Making a bootstrap see the offset charge of a loop of three Josephson junctions

Superconducting islands 1 and 2 and the ground, 0, are joined by the junctions 1–0, 1–2 (flux phase π) and 2–0. A junction of the default area, 1, has capacitance C and Josephson energy 0.5, in units of e²/2C. A further capacitance C joins 1–2. H = 4(n − g)ᵀc⁻¹(n − g) + V, where c is the capacitance matrix in units of C, nⱼ = −i ∂/∂φⱼ counts Cooper pairs, with no cut-off, the offset charges are g = (0.5, 0), and
  V = −0.5 cos φ₁ − 0.5 cos φ₂ + 0.5 cos(φ₁ − φ₂).
Bound the ground energy E₀.

Bounds, including those on the charging energy, ε and the shift, are rounded outwards (lower ones down, upper ones up). Gaps and percentages come from the printed numbers.

Here c = [3, −2; −2, 3], so the charging energy at g = 0 is 2.4n₁² + 3.2n₁n₂ + 2.4n₂². With the offsets it is 2.4n₁² + 3.2n₁n₂ + 2.4n₂² − 2.4n₁ − 1.6n₂ + 0.6. With uⱼ = exp(iφⱼ), n − g has the same commutators as n, so squares alone can't prove more than the ground energy at g = 0. But charges are integers, which makes each of these products P nonnegative:
  n₁(n₁ − 1), n₂(n₂ − 1), (n₁ + n₂)(n₁ + n₂ − 1), (n₁ − n₂)(n₁ − n₂ − 1)

Subtracting
  0.6n₁(n₁ − 1) + 1.4(n₁ + n₂)(n₁ + n₂ − 1)
leaves the charging energy 0.4n₁² + 0.4n₁n₂ + n₂² − 0.4n₁ − 0.2n₂ + 0.6, which is at least 0.5 for all real n. Its offset can only raise the energy, so E₀ ≥ 0.5 + min ε, where ε is the local energy of any exp F under 0.4n₁² + 0.4n₁n₂ + n₂² + V. Take
  F = 0.51 cos φ₁ + 0.34 cos φ₂ − 0.34 cos(φ₁ − φ₂)
  ∂₁F = −0.51 sin φ₁ + 0.34 sin(φ₁ − φ₂)
  ∂₂F = −0.34 sin φ₂ − 0.34 sin(φ₁ − φ₂)
  ε = −0.16762 − 0.20352 cos φ₁ − 0.12532 cos φ₂ + 0.05202 cos 2φ₁ + 0.03468 cos(φ₁ + φ₂) + 0.12532 cos(φ₁ − φ₂) + 0.0578 cos 2φ₂ − 0.03468 cos(2φ₁ − φ₂) − 0.09248 cos(φ₁ − 2φ₂) + 0.0578 cos(2φ₁ − 2φ₂)
A sum of squares proves ε ≥ −0.35, so E₀ ≥ 0.15. On the charge states (−1, 1), (0, −1), (0, 0), (1, 0), (2, −1),
  H = [3, 0, 0.25, 0, 0; 0, 4.6, −0.25, 0, 0; 0.25, −0.25, 0.6, −0.25, 0; 0, 0, −0.25, 0.6, 0.25; 0, 0, 0, 0.25, 3],
and the vector (−0.09, 0.06, 1, 0.97, −0.09) gives E₀ ≤ 0.320.

Level L imposes ⟨O†O⟩ ≥ 0 on products of up to L of V's exponentials, or up to L − 1 and one charge, and ⟨O†PO⟩ ≥ 0 on products of up to L − 1. The duals are checked exactly. The gap is the distance to the best upper bound, relative to the shift E₀(g) − E₀(0) ≈ 0.445.

L | free moments | lower bound without P | with P | gap | seconds
1 | 20 | −0.23 | 0.14 | 0.37 | 0.02
2 | 98 | −0.1428 | 0.3011 | 0.0042 | 0.2
3 | 248 | −0.141694 | 0.302918 | 6.7×10⁻⁵ | 10

A trial state with all |nⱼ| ≤ 15 gives E₀ ≤ 0.302948. At g = 0, the last bound without P and a similar trial state put E₀(0) in [−0.141694, −0.141674], so the shift lies in [0.444592, 0.444642]. At level 2 the heaviest term with P is about 1.3 O†PO, with P = (n₁ + n₂)(n₁ + n₂ − 1) and O ≈ 1 − 0.1u₂ − 0.1u₂⁻¹ − 0.1u₁u₂⁻¹ − 0.1u₁⁻¹u₂, rounded to tenths and without any smaller terms.

kept at level 2 (selected cases) | lower bound | part of the full gain
no P | −0.1428 | 0%
only ⟨P⟩ ≥ 0 | 0.2137 | 80.3%
only single islands' P | 0.0676 | 47.4%
only P = n₁(n₁ − 1) | 0.0676 | 47.4%
only P = n₂(n₂ − 1) | −0.1428 | 0%
only P = (n₁ + n₂)(n₁ + n₂ − 1) | 0.2236 | 82.5%
everything | 0.3011 | 100%

The last optimum without P has ⟨n⟩ = g, and its least ⟨P⟩ is ⟨(n₁ + n₂)(n₁ + n₂ − 1)⟩ = −0.23, which no integer charge allows.

As the first offset varies:

g₁ | E₀, from level 2 and a trial state
0 | [−0.1428, −0.1416]
0.1 | [−0.1212, −0.1196]
0.2 | [−0.0558, −0.0539]
0.3 | [0.0513, 0.0534]
0.4 | [0.1924, 0.1945]